# Turning a rounded numerical certificate into a proof: the π electrons of borirene with its C2–C3 bond stretched to 2.00 Å

Borirene (C₂H₃B, SMILES B1C=C1, with its heavy atoms numbered from the left), with its C2–C3 bond stretched from 1.35 to 2.00 Å. Bond lengths in Å: B–C2, B–C3 1.47. We keep 2 electrons in 3 atom-centred combinations of RHF/cc-pVDZ orbitals, and freeze the other 18. They are 1 = p(B), 2 = p(C2), 3 = p(C3).

H = Σ h_pq E_pq + ½ Σ (pq|rs) (E_pq E_rs − δ_qr E_ps), where E_pq = a†_p↑ a_q↑ + a†_p↓ a_q↓. It is defined by these rounded integrals, in units of 5 millihartree, with h_pq = h_qp and (pq|rs) = (qp|rs) = (rs|pq). Any others are zero.
h11 = −96, h22 = −117, h33 = −117, h12 = −25, h13 = −25, h23 = −6
(11|11) = 100, (11|22) = 60, (11|33) = 60, (22|22) = 123, (22|33) = 49, (33|33) = 123
(12|12) = 1, (13|13) = 1
(11|12) = −1, (11|13) = −1, (22|12) = −2, (22|13) = 1, (22|23) = −1, (33|12) = 1, (33|13) = −2, (33|23) = −1

Proved bounds are rounded outwards, and the gaps between them come from the printed numbers. Means, estimates and other approximate numbers below are rounded one at a time, so a list of them can miss its exact total in the last digit, and one that shows as zero may just be small.

Let E be the lowest energy of 2 electrons with total spin 0. A numerical solver can find a sum of squares that nearly equals H − L, but its output is inexact, so it proves nothing as it stands. The aim is to repair it while giving up as little of L as possible. We keep very few digits here, so that the cost of each step shows.

## A trial state

H is small enough to diagonalize numerically, so we use the ground state and its energy to choose a short trial state, allowing up to nine configurations and 30 determinants in all. For an upper bound, mix these configurations, where |↑↓0⟩ means a†_1↑ a†_2↓ acting on the vacuum, and so on:
φ1 = |↑↓0⟩ − |↓↑0⟩ + |↑0↓⟩ − |↓0↑⟩
φ2 = |0↑↓⟩ − |0↓↑⟩
φ3 = |020⟩ + |002⟩
φ4 = |200⟩
The determinant |↑↓0⟩ has the energy −96 − 117 + 60 = −153. By the Slater–Condon rules, the lower triangle of ⟨φi|H + 153|φj⟩ is
φ1: −20
φ2: −96, −64
φ3: −108, −28, 84
φ4: −104, 0, 2, 61
Take ψ = 37 φ1 + 50 φ2 + 23 φ3 + 28 φ4. Then ⟨ψ|H + 153|ψ⟩ = −911448 and ⟨ψ|ψ⟩ = 12318, so E ≤ −153 − 911448/12318 ≤ −226.99.

## The solver's answer

Let e_pqrs = E_pq E_rs − δ_qr E_ps, n_p = E_pp and T_pq = E_pq + E_qp, with numbers in place of subscripts, as in e1123, let N count the electrons, and let S² be the square of their total spin. P_pp = a_p↓ a_p↑ and P_pq = a_q↓ a_p↑ + a_p↓ a_q↑ remove singlet pairs. R_pq = (√2 a_q↑ a_p↑, a_q↓ a_p↑ + a_q↑ a_p↓, √2 a_q↓ a_p↓) removes a triplet pair. S_pq = ½ a_p† σ a_q, with σ the Pauli matrices, is a spin vector. Products of vectors are summed over their components. We give the solver a small penalty, refined over three runs, that favours using fewer operators. Here we let the solver use only one-electron operators and the P and R. The solver says that H − L ≈ Σ G_XY X†Y + Z, with L = −226.99, where
Z = (N − 2)(−113.5 + 51.1 n1 + 30 n2 + 30 n3 − 1.3 T12 − 1.3 T13 + 10.9 T23) + 9.7 S²
vanishes on the states in question. G should be positive semidefinite, which would make the first part a sum of squares. It has these blocks, shown by their lower triangles.

Block 1:
P11: 1.5
P22: 7.4, 68.9
P33: 7.4, 5, 68.9
P12: −0.9, −5.5, −3.9, 0.6
P13: −0.9, −3.9, −5.5, 0.6, 0.6
P23: −2.4, −12.2, −12.2, 1.5, 1.5, 4

Block 2:
n1: 6.2
E12: −2.3, 3.6
E13: −2.3, −1.8, 3.6
E21: 6.4, −4.2, −0.7, 10.9
n2: −3.2, 4.9, −2.5, −5.9, 6.8
E23: −3.2, 0.8, 1.6, −5.4, 1.2, 3.4
E31: 6.4, −0.7, −4.2, 2.3, −0.8, −1.3, 10.9
E32: −3.2, 1.6, 0.8, −1.3, 2.2, 0, −5.4, 3.4
n3: −3.2, −2.5, 4.9, −0.8, −3.4, 2.2, −5.9, 1.2, 6.8

Block 3:
S11: 1.1
S12: −0.5, 0.3
S13: −0.5, 0.1, 0.3
S21: 4.2, −1.3, −2.5, 21.7
S22: −1.2, 0.1, 0.9, −7.7, 3.3
S23: −1.9, 0.7, 1, −8.7, 2.8, 3.7
S31: 4.2, −2.5, −1.3, 11.9, −1.4, −6.6, 21.7
S32: −1.9, 1, 0.7, −6.6, 1.4, 3.3, −8.7, 3.7
S33: −1.2, 0.9, 0.1, −1.4, −0.8, 1.4, −7.7, 2.8, 3.3

## What is wrong with it

First, the identity isn't exact. To find the error ε = H − L − Z − Σ G X†Y, put everything in normal order, using
P_pr†P_qs = e_pqrs + e_psrq, halved for each P with two equal indices
E_qp†E_rs = e_pqrs + δ_qr E_ps
S_qp†S_rs = ¾ δ_qr E_ps − ¼ e_pqrs − ½ e_psrq
An operator and its adjoint have the same mean in a real state, so we count them together. For example, here are a few coefficients in H, less those in Z and in each block that has them:
e1122: 60 − 76.25 − 0.6 + 6.4 + 10.4 = −0.05
e1133: 60 − 76.25 − 0.6 + 6.4 + 10.4 = −0.05
e1333: −4 + 2.6 + 11 + 2 − 11.4 = 0.2
e2223: −2 − 21.8 + 24.4 − 6.8 + 6.3 = 0.1
e2333: −2 − 21.8 + 24.4 − 6.8 + 6.3 = 0.1
Altogether,
ε = −0.01 − 0.05 E11 − 0.05 E12 − 0.05 E13 − 0.05 E22 + 0.05 E23 − 0.05 E33 + 0.05 e1111 − 0.25 e1112 − 0.25 e1113 − 0.05 e1122 − 0.1 e1123 − 0.05 e1133 + 0.05 e1212 + 0.1 e1213 − 0.1 e1221 + 0.2 e1222 + 0.25 e1223 − 0.05 e1232 + 0.25 e1233 + 0.05 e1313 + 0.25 e1322 − 0.05 e1323 − 0.1 e1331 + 0.25 e1332 + 0.2 e1333 + 0.1 e2223 − 0.05 e2233 − 0.05 e2323 − 0.05 e2332 + 0.1 e2333

Second, an optimal G has eigenvalues at zero, and rounding pushes some of them below it. The blocks' lowest eigenvalues, rounded down and checked exactly, are −0.113, −0.117 and −0.09.

## The crudest repair

The mean of each E is at most 2 in size, and that of each e at most 4. Adding up the sizes of the coefficients gives ε ≥ −0.01 − 2·0.3 − 4·3 = −12.61. A block whose lowest eigenvalue is −η is at least −η Σ X†X, and each X†X is at most its largest eigenvalue:
block 1: Σ X†X ≤ 1 + 1 + 1 + 2 + 2 + 2 = 9
block 2: Σ X†X ≤ 4 + 2 + 2 + 2 + 4 + 2 + 2 + 2 + 4 = 24
block 3: Σ X†X ≤ 0.75 + 1.5 + 1.5 + 1.5 + 0.75 + 1.5 + 1.5 + 1.5 + 0.75 = 11.25
So E ≥ −226.99 − 12.61 − 9·0.113 − 24·0.117 − 11.25·0.09 = −244.4375.

## Using the number of pairs

That allows every term of ε to be as bad as the limits of 2 and 4 permit, all at once, although its mean in ψ is only about 0.06. A better way is to treat ε like a Hamiltonian. For a fixed number of particles it is a constant plus a sum over pairs, with its one-particle part shared among each particle's partners. So it is at least that constant, plus the number of singlet pairs times the lowest singlet eigenvalue of that two-particle matrix, and the same for triplets. Here the electrons form 1 singlet and 0 triplet pairs, and the 4 holes 3 and 3. With the eigenvalues rounded down,
by electrons, ε ≥ −0.01 − 0.673 = −0.683
by holes, ε ≥ −0.31 − 3·0.572 + 3·0.008 = −2.002

The same method applies to the sum of the terms −η Σ X†X, whose mean in ψ is about −1.42. By electrons, it is at least −1.432. By holes, it is at least −2.421 − 3·0.156 + 3·0.448 = −1.545. So E ≥ −226.99 − 0.683 − 1.432 = −229.105.

## Letting the pair blocks absorb the errors

An error only matters in the directions where G is nearly zero. Elsewhere G can absorb it for nothing. The blocks of P and R are themselves a two-particle matrix for electrons, and those of their adjoints are one for holes. So add ε, and the terms −η Σ X†X of all the other blocks, to one of these before taking its lowest eigenvalues.
With block 1, by electrons, the sum is at least −0.01 − 1.744 = −1.754.
So E ≥ −226.99 − 1.754 = −228.744.

## Raising only the cheap diagonal entries

Adding η to every diagonal entry of a block costs η times the mean of Σ X†X. It may be cheaper to raise only the entries that its negative directions need, and among those to prefer an X†X with a small mean in ψ.
In block 2 the means are about 0.70, 0.94, 0.94, 0.79, 0.80, 1.12, 0.79, 1.12 and 0.80. Adding 0.29 for E21, 0.09 for n2, 0.05 for E23, 0.29 for E31, 0.05 for E32 and 0.09 for n3 makes it positive.
In block 3 the means are about 0.33, 0.37, 0.37, 0.26, 0.47, 0.23, 0.26, 0.23 and 0.47. Adding 0.15 for S11, 0.08 for S12, 0.08 for S13, 0.07 for S22, 0.08 for S23, 0.08 for S32 and 0.07 for S33 makes it positive.
With these in place of the terms in η, the sum by electrons is at least −0.01 − 1.66 = −1.67. So E ≥ −226.99 − 1.67 = −228.66.

## Writing out the squares instead

Another way to make a block positive is to write it as explicit squares. Complete the square on its largest diagonal entry, round the coefficients, and repeat until only rounding errors are left. Squares are positive however they are rounded, and what is left of the block joins ε.
block 2: 10.9|E21 + 0.59 n1 − 0.39 E12 − 0.06 E13 − 0.54 n2 − 0.5 E23 + 0.21 E31 − 0.12 E32 − 0.07 n3|² + 10.4|E31 + 0.48 n1 + 0.02 E12 − 0.39 E13 + 0.04 n2 − 0.01 E23 − 0.49 E32 − 0.55 n3|² + 3.6|n2 + 0.02 n1 + 0.72 E12 − 0.75 E13 − 0.48 E23 + 0.47 E32 − 0.99 n3|²
block 3: 21.7|S21 + 0.19 S11 − 0.06 S12 − 0.12 S13 − 0.35 S22 − 0.4 S23 + 0.55 S31 − 0.3 S32 − 0.06 S33|² + 15.1|S31 + 0.13 S11 − 0.12 S12 + 0.01 S13 + 0.18 S22 − 0.12 S23 − 0.34 S32 − 0.46 S33|² + 0.15|S22 − 0.72 S11 − 0.19 S12 − 0.25 S13 + 0.58 S23 + 0.3 S32 − 0.04 S33|²
With no terms in η, the sum by electrons is then at least −0.01 − 0.666 = −0.676. So E ≥ −226.99 − 0.676 = −227.666.

## What each repair costs

| repair | loss from L, in millihartree |
| --- | --- |
| adding up the sizes | 87.2 |
| counting pairs | 10.6 |
| absorbing the errors | 8.77 |
| raising only the cheap entries | 8.35 |
| writing out the squares | 3.38 |

## Result

So, rounding outwards, −227.67 ≤ E ≤ −226.99 is proved for this Hamiltonian. The window is 0.68 wide (about 3.4 millihartree). Diagonalizing in floating point gives E ≈ −226.99, which isn't part of the proof.